Barta's bound for the XXZ model on a triangulated polyhedron with 11 vertices

For 11 spins 1/2, H = Σ (−SᵢˣSⱼˣ − SᵢʸSⱼʸ − 0.5 SᵢᶻSⱼᶻ) over 27 bonds: the path 1–2–…–11, 1–3, 1–9, 1–11, 2–6, 2–11, 3–5, 3–6, 3–9, 4–8, 4–9, 5–8, 6–8, 6–11, 7–10, 7–11, 8–10, 9–11. Bound the lowest energy E with total Sᶻ = 1/2, and the step from E to the lowest energy with Sᶻ = 3/2.

Bounds are rounded outwards (lower ones down, upper ones up) unless marked “about”, and the stars' minima are rounded down. Errors and the step's range come from the printed bounds.

Every exchange element is −1/2, though the graph has odd loops, so E ≥ min Hψ/ψ for any ψ > 0 on the 462 configurations with 5 spins down. If a counts antiparallel bonds, ψ = 1 has Hψ/ψ = −3.375 − 0.25a. As a is at most 18 and averages 27×2×5×6/(11×10) = 162/11, −7.875 ≤ E ≤ −7.056.

Take ψ = tᵃ with t = 1.04. Exchanging an antiparallel bond's spins adds −½t^(the change in a) to the diagonal energy. The worst configuration at each a:
a | configurations | down spins of the worst | Hψ/ψ
18 | 45 | {3,6,8,9,11} | 1.125 − ½(6 + 12t⁻²) ≥ −7.423
16 | 180 | {1,2,4,7,8} | 0.625 − ½(16) ≥ −7.375
14 | 156 | {1,5,6,7,8} | 0.125 − ½(t⁴ + 9t² + 1 + 3t⁻²) ≥ −7.214
12 | 60 | {2,3,5,6,7} | −0.375 − ½(t⁶ + 2t⁴ + 7t² + 2) ≥ −6.964
10 | 21 | {1,2,3,5,6} | −0.875 − ½(t⁶ + 6t⁴ + 3t²) ≥ −6.640
So E ≥ −7.423.

For comparison, a star of d bonds with Sᶻ = m has its lowest level at −Δ/4 − ½√((d+1)²/4 + (Δ² − 1)m²) if |m| ≤ (d − 1)/2, where Δ = −0.5 is the zz coupling. Its polarized states, at Δd/4, lie higher. H is half the sum of the stars of 4 and 6 bonds around every site, with the minima 0.125 − ½√(2.5² − 0.75×0.5²) and 0.125 − ½√(3.5² − 0.75×0.5²), so E ≥ ½(−6×1.107 − 5×1.612) = −7.351.

The eigenvector certifies −7.11602 ≤ E ≤ −7.11601. Barta's and Rayleigh's bounds, each optimized, with parameters counted after symmetry and errors relative to that upper end:
  tᵃ (1 parameter): −7.376 (3.7%) and −7.1094 (0.093%)
  a factor per bond and site (6 parameters): −7.284 (2.4%) and −7.1136 (0.034%)
  + pairs at distance 2 (9 parameters): −7.132 (0.22%) and −7.11599 (<0.001%)
Rayleigh's best t is about 1.057, and at its unrounded value Barta's bound is about −7.376.

With 4 spins down, such functions give [−6.886, −6.86724]. So by them alone the step lies between −6.886 + 7.11599 = 0.22999 and −6.86724 + 7.132 = 0.26476. That sector's eigenvector certifies [−6.86727, −6.86726], and the two eigenvectors narrow the difference to [0.24874, 0.24876].